Diffusion coefficient of an exclusion process with longer or concerted jumps

Each site of an infinite chain is empty (0) or holds a particle (1). Strings of adjacent sites change at these rates:
0100 ⇌ 0010: 1 both ways
0101 ⇌ 0011: 2 both ways
1100 ⇌ 1010: 2 both ways
1101 ⇌ 1011: 1 both ways
1010 ⇌ 0101: 2 both ways
110 ⇌ 011: 1/2 both ways
In equilibrium the sites are independent, and 0, 1 have probabilities 1/4, 3/4. Particles are conserved, so there is no gap: if nothing else is conserved, hydrodynamics predicts that a wave of small wave number k relaxes at the rate Dk². Bound the Green–Kubo coefficient D.

Bounds are rounded outwards (lower ones down, upper ones up). Percentages come from the printed bounds, and the one after “at least” is rounded down.

The density is 3/4, and the particle number's variance per site is χ = 3/16. By the Varadhan–Spohn formula, Dχ is the infimum of ΣPc(d + δG)². The sum is over the forward moves, of probability P, rate c and particle displacement d, and δG is the change in any weighted count G of local patterns. G = 0 gives Dχ ≤ (3/256) + (9/256)(2) + (9/256)(2) + (27/256) + (9/256)(2)(4) + (9/64)(1/2)(4) = 105/128, so D ≤ 35/8.

Upper bounds. Let N count a pattern, with * for any site. Scaling one count optimally removes b²/A, where b = ΣPc·d·δG and A = ΣPc·δG². For G = N(1*11) − N(11*1), the flux Pc, in units of 1/524288, splits by (d, δG) as (1, −1): 30240, (1, 0): 90672, (1, 1): 12096, (1, 2): 2160, (2, −2): 81, (2, −1): 3132, (2, 0): 54774, (2, 1): 14364, (2, 2): 1377. The distinct gains from a pattern of up to 4 sites that contains no 0, alone or less its mirror image:
G | b | A | D ≤
N(1*11) | 27/2048 | 0.1631 | 4.370
N(1*11) − N(11*1) | 27/1024 | 1161/8192 | 4.349

Lower bounds. Take other reversible rates a, of either sign, on the same moves, such that forward minus backward rates in a window equal h(window less its last site) − h(window less its first). Then ΣPa·δG = 0 for every G, and Cauchy–Schwarz gives Dχ ≥ (ΣPad)²/Σ(Pa²/c).
With each rule padded to 4 sites (an odd extra site goes on the right), take a = 1 for 0100→0010, 5 for 0101→0011, 5 for 1100→1010, 2 for 1101→1011, 7 for 1010→0101, 2 for 1100→0110, 2 for 1101→0111. Then h = [*1*] + 4[*11] + 3[1*1] + 6[11*] − 7[111], where brackets test a pattern. So Dχ ≥ (417/256)²/(1689/512), and D ≥ 4.289.
With each rule padded to 6 sites (an odd extra site goes on the right), take a = 3 for 001000→000100, 2 for 001001→000101, 2 for 101000→100100, 1 for 101001→100101, 8 for 001010→000110, 8 for 001011→000111, 7 for 101010→100110, 7 for 101011→100111, 8 for 011000→010100, 7 for 011001→010101, 8 for 111000→110100, 7 for 111001→110101, 3 for 011010→010110, 3 for 011011→010111, 3 for 111010→110110, 3 for 111011→110111, 10 for 010100→001010, 11 for 010101→001011, 11 for 110100→101010, 12 for 110101→101011, 3 for 011000→001100, 3 for 011001→001101, 3 for 011010→001110, 3 for 011011→001111, 3 for 111000→101100, 3 for 111001→101101, 3 for 111010→101110, 3 for 111011→101111. Then h = 3[**1**] − [**1*1] + 5[**11*] + [**111] + [*1**1] + 4[*1*1*] + 8[*11**] − 9[*111*] − [*1111] + [1**1*] − [1*1**] − [1*1*1] + [1*111] − [11*11] + [111**] + [111*1] − [1111*]. So Dχ ≥ (639/256)²/(31527/4096), and D ≥ 4.317.

Optimizing over all patterns, or all such rates, within a window:
sites | independent choices of a | D ≥ | D ≤ | seconds
2 | – | – | 4.375 | <0.01
3 | – | – | 4.375 | <0.01
4 | 4 | 4.294 | 4.3489 | 0.01
5 | – | – | 4.3478 | 0.02
6 | 11 | 4.325 | 4.34711 | 0.1
7 | – | – | 4.34700 | 0.5
8 | 37 | 4.3433 | 4.34697 | 2
10 | 139 | 4.34646 | – | 2

So 4.34646 ≤ D ≤ 4.34697, a width of 0.012% of the upper bound. The uncorrelated estimate G = 0 is too high by at least 0.64%. With the same rates at other densities (a on 8 sites, G on 7):
density | bound from G = 0 | D ≥ | D ≤
1/4 | 3.375 | 3.343 | 3.347
1/2 | 4.500 | 4.443 | 4.451
9/10 | 3.700 | 3.692 | 3.694
27/28 | 3.273 | 3.271 | 3.272